A moment hierarchy for spins 1 on a ring of 28

All 28 sites have spin s = 1. H = Σ J Sᵢ·Sⱼ over 28 bonds:
J = 1 on the path 1–2–…–28, 1–28
It has 2.3×10¹³ states and 56 site symmetries. Enclose its ground-state energy E₀.

Bounds are rounded outwards (lower ones down, upper ones up). Gaps and percentages come from the printed bounds.

Luttinger–Tisza. The matrix J has det(x − J) = x²(x + 2)(x − 2)(x³ − x² − 2x + 1)²(x³ + x² − 2x − 1)²(x⁶ − 7x⁴ + 14x² − 7)². Its lowest eigenvalue is −2, so J + μ ⪰ 0 for μ = 2. Then H + ½Σ μSᵢ² is a sum of squares, and E₀ ≥ −½Σ μ s(s+1) = −½(28×2×2) ≥ −56.000. With s² instead, unentangled states have ⟨H⟩ ≥ −28.000.

Or split H into solvable pieces and their symmetry images, and add up the minima. S(A) sums the spins on the sites A:
  0.5 S₁·S(2,28) ≥ −0.5×1×(2 + 1) = −1.5 [28 images]
Pairs in several pieces get their full J: 2×0.5 = 1 on 1–2 (and pairs equivalent by symmetry). So E₀ ≥ −28×1.5 = −42. Luttinger–Tisza's optimum would make 0.5 S₁·S(2,28) ≈ −2.00, below its minimum.

Singlets on 1–28, 2–3, 4–5, 6–7, 8–9, 10–11, 12–13, 14–15, 16–17, 18–19, 20–21, 22–23, 24–25, 26–27 give E₀ ≤ −14×2 = −28.

Matrix-product states of spin 0 keeping 10, 30 and 100 multiplets (4 s) certify E₀ ≤ −39.210, −39.243 and −39.243. From below, minimize ⟨H⟩ over moments that obey ⟨O†O⟩ ≥ 0 for O in a growing span of operators, and two commutator conditions that any ground state meets. Quadratics are Sᵢ·Sⱼ, Sᵢ×Sⱼ and the symmetric traceless tensors SᵢᵃSⱼᵇ (also with i = j). Gaps are relative to the best trial energy, −39.243:
  the identity and the 28 spins, which is Luttinger–Tisza with the best μ (14 moments, <0.1 s): E₀ ≥ −56.000, gap 43%
  + quadratics on the 28 bonds (81 moments, <0.1 s): E₀ ≥ −40.464, gap 3.1%
  + quadratics on 56 pairs within distance 2 (168 moments, 0.2 s): E₀ ≥ −40.177, gap 2.4%
  + quadratics on all 378 pairs (1442 moments, 15 s): E₀ ≥ −39.676, gap 1.1%
  + ⟨[H, Sᵢ·Sⱼ×Sₖ]⟩ = 0 (1442 moments, 14 s): E₀ ≥ −39.647, gap 1.0%
  + ⟨[O†, [H, O]]⟩ ≥ 0 (1442 moments, 29 s): E₀ ≥ −39.539, gap 0.75%
  + Sᵢ(Sⱼ·Sₖ) and Sᵢ·Sⱼ×Sₖ on connected sites (1691 moments, 39 s): E₀ ≥ −39.344, gap 0.26%
So −1.4052 ≤ E₀/28 ≤ −1.4015. Entanglement gains at least −28 + 39.243 = 11.243, and the enclosure's width, 0.101, is 0.90% of that.

The quadratics gain 16.324 in reaching −39.676. That bound falls to −40.221 (3% of the gain lost) without Sᵢ·Sⱼ, falls to −45.490 (36% of the gain lost) without Sᵢ×Sⱼ and falls to −39.723 (under 1% of the gain lost) without the tensors.

Uncertified mean ⟨Sᵢ·Sⱼ⟩ in the last relaxation (trial state in brackets), for 280 of the 378 pairs:
  distance 1: −1.405 (−1.402) on 28 pairs like 1–2
  distance 2: 0.752 (0.752) on 28 pairs like 1–3
  distance 3: −0.578 (−0.579) on 28 pairs like 1–4
  distance 4: 0.423 (0.420) on 28 pairs like 1–5
  distance 5: −0.338 (−0.334) on 28 pairs like 1–6
  distance 6: 0.271 (0.261) on 28 pairs like 1–7
  distance 7: −0.227 (−0.212) on 28 pairs like 1–8
  distance 8: 0.192 (0.173) on 28 pairs like 1–9
  distance 9: −0.168 (−0.145) on 28 pairs like 1–10
  distance 10: 0.149 (0.124) on 28 pairs like 1–11
The pieces' gap of 7.0% arises as the trial state's unrounded correlations give 0.5 S₁·S(2,28) ≈ −1.40 against −1.5.

With ⟨H⟩ at most the trial energy, quadratics and commutators certify that in any ground state ⟨Sᵢ·Sⱼ⟩, averaged over the 28 pairs like 1–3, is in [0.683, 0.817], out of [−2, 1]. Likewise S(S+1) ≤ 4.1, so the total spin is at most 1. As no loop is frustrated, Lieb–Mattis does better, and gives exactly 0.